Building the Kantorovich potential of four electrons on 11 sites of a square lattice

A finite lattice model has four electrons, at most one per site. The sites are A (2,0), B (1,1), C (2,1), D (0,2), E (1,2), F (2,2), G (3,2), H (0,3), J (1,3), K (2,3), L (3,3):

      A
    B C
  D E F G
  H J K L

The Coulomb pair energy 60/r is rounded to w = 60, 42, 30, 27, 21, 20, 19, 17 at squared distances r² = 1, 2, 4, 5, 8, 9, 10, 13. The mean occupations are ρ = A 0.45, B 0.45, C 0.85, D 0.25, E 0.35, F 0.45, G 0.35, H 0.15, J 0.25, K 0.25, L 0.2. A plan is a mixture of configurations (lists of occupied sites) with these means, and V is the least mean repulsion of any plan. No quantum state with these occupations has less.

The pair energies are
   B  C  D  E  F  G  H  J  K  L
A 42 60 21 27 30 27 17 19 20 19
B    60 42 60 42 27 27 30 27 21
C       27 42 60 42 21 27 30 27
D          60 30 20 60 42 27 19
E             60 30 42 60 42 27
F                60 27 42 60 42
G                   19 27 42 60
H                      60 30 20
J                         60 30
K                            60

Given any potential u on the sites, call a configuration's repulsion minus its sum of u its net energy. If c is the lowest of the 330 net energies, averaging gives V ≥ c + Σ u_i ρ_i. Start from the Hartree potential Σ_{j≠i} w_ij ρ_j, rounded: u = A 124, B 152, C 140, D 123, E 165, F 171, G 135, H 113, J 135, K 141, L 121. The lowest are ADFL, BFHL, with c = 161 − 124 − 123 − 171 − 121 = −378, so V ≥ −378 + 566.05 = 188.05.

If every lowest configuration has at most k electrons in a set S, but ρ(S) > k, raising u on S by δ gains δ(ρ(S) − k), until a fuller configuration ties. Each step scans many sets for an S with a large gain. It lists the configurations that are lowest, then one that ties with them soonest and its present net energy.
1. S = C has ρ = 0.85 but gets none from ADFL, BFHL. CEHL has 1 there, at 179 − 140 − 165 − 113 − 121 = −360, so δ = 18. Now u = (124, 152, 158, 123, 165, 171, 135, 113, 135, 141, 121), c = −378, V ≥ 203.35.
2. S = BCDEFK has ρ = 2.6 but gets 2 from ADFL, BFHL, CEHL. ADFK has 3 there, at 188 − 124 − 123 − 171 − 141 = −371, so δ = 7. Now u = (124, 159, 165, 130, 172, 178, 135, 113, 135, 148, 121), c = −392, V ≥ 207.55.
3. S = ABCGL has ρ = 2.3 but gets at most 2 from ADFK, ADFL, BDFL, BFHL, CEGK, CEHL. ABFL has 3 there, at 196 − 124 − 159 − 178 − 121 = −386, so δ = 6. Now u = (130, 165, 171, 130, 172, 178, 141, 113, 135, 148, 127), c = −404, V ≥ 209.35.
4. S = ACFG has ρ = 2.1 but gets at most 2 from ABFL, ADFL, BDFL, BFHL, CEGK, CEHL. ADFG has 3 there, at 188 − 130 − 130 − 178 − 141 = −391, so δ = 13. Now u = (143, 165, 184, 130, 172, 191, 154, 113, 135, 148, 127), c = −430, V ≥ 210.65.
5. S = BC has ρ = 1.3 but gets at most 1 from ABFL, ADFG, ADFL, CEGK. BCGJ has 2 there, at 213 − 165 − 184 − 154 − 135 = −425, so δ = 5. Now u = (143, 170, 189, 130, 172, 191, 154, 113, 135, 148, 127), c = −435, V ≥ 212.15.
6. S = ABCDEH has ρ = 2.5 but gets 2 from ABFL, BCGJ, CEGK. ABFH has 3 there, at 185 − 143 − 170 − 191 − 113 = −432, so δ = 3. Now u = (146, 173, 192, 133, 175, 191, 154, 116, 135, 148, 127), c = −441, V ≥ 213.65.
7. S = BCDEF has ρ = 2.35 but gets 2 from ABFH, ABFL, BCGJ, CEGH, CEGK. CDFL has 3 there, at 205 − 192 − 133 − 191 − 127 = −438, so δ = 3. Now u = (146, 176, 195, 136, 178, 194, 154, 116, 135, 148, 127), c = −447, V ≥ 214.7.
8. S = ABCDE has ρ = 2.35 but gets 2 from ABFH, ABFL, BCGJ, CDFL, CEGH, CEGK. ACEK has 3 there, at 221 − 146 − 195 − 178 − 148 = −446, so δ = 1. Now u = (147, 177, 196, 137, 179, 194, 154, 116, 135, 148, 127), c = −449, V ≥ 215.05.
9. S = BCEF has ρ = 2.1 but gets 2 from ABFH, ABFL, ACEK, BCGJ, CDFL, CEGH, CEGK. BCFH has 3 there, at 237 − 177 − 196 − 194 − 116 = −446, so δ = 3. Now u = (147, 180, 199, 137, 182, 197, 154, 116, 135, 148, 127), c = −455, V ≥ 215.35.
10. S = ABCDEFG has ρ = 3.15 but gets 3 from ABFH, ABFL, ACEK, BCFH, BCGJ, CDFL, CEGH, CEGK. ABDF has 4 there, at 207 − 147 − 180 − 137 − 197 = −454, so δ = 1. Now u = (148, 181, 200, 138, 183, 198, 155, 116, 135, 148, 127), c = −458, V ≥ 215.5.
11. S = EFJ has ρ = 1.05 but gets 1 from ABDF, ABFH, ABFL, ACEG, ACEK, BCEG, BCFH, BCGJ, CDFL, CEGH, CEGK. ABFJ has 2 there, at 205 − 148 − 181 − 198 − 135 = −457, so δ = 1. Now u = (148, 181, 200, 138, 184, 199, 155, 116, 136, 148, 127), c = −459, V ≥ 215.55.

The lowest configurations can now be mixed into ρ, and such a plan attains the bound:
probability | configuration | repulsion | sum of u
0.2 | ACEK | 60 + 27 + 20 + 42 + 30 + 42 = 221 | 680
0.2 | BCGJ | 60 + 27 + 30 + 42 + 27 + 27 = 213 | 672
0.2 | CDFL | 27 + 60 + 27 + 30 + 19 + 42 = 205 | 664
0.1 | ACEG | 60 + 27 + 27 + 42 + 42 + 30 = 228 | 687
0.1 | BCFH | 60 + 42 + 27 + 60 + 21 + 27 = 237 | 696
0.05 | ABDF | 42 + 21 + 30 + 42 + 42 + 30 = 207 | 666
0.05 | ABFH | 42 + 30 + 17 + 42 + 27 + 27 = 185 | 644
0.05 | ABFJ | 42 + 30 + 19 + 42 + 30 + 42 = 205 | 664
0.05 | CEGK | 42 + 42 + 30 + 30 + 42 + 42 = 228 | 687
Hence V = 0.2·221 + 0.2·213 + 0.2·205 + 0.1·228 + 0.1·237 + 0.05·207 + 0.05·185 + 0.05·205 + 0.05·228 = 215.55, which is 67.18 below the mean field, Σ_{i<j} w_ij ρ_i ρ_j ≈ 282.73. Relative to that 67.18, the gap was 41% initially, 9.2% after step 3, 2.8% after step 6, 0.30% after step 9 and 0.074% after step 10.

Other starting points would have given:
trial potential | u, rounded | lowest | V ≥ | gap
zero | 0, 0, 0, 0, 0, 0, 0, 0, 0, 0, 0 | ABHL | 146 | 104%
the Fermi–Amaldi potential, 3/4 of Σ_{j≠i} w_ij ρ_j | 93, 114, 105, 92, 123, 128, 101, 84, 101, 106, 90 | ADFL | 181.75 | 50%
the potential of ρ less the one unit of charge nearest the site (its own first) | 91, 119, 131, 82, 126, 138, 96, 68, 90, 96, 76 | ABFJ | 205.05 | 16%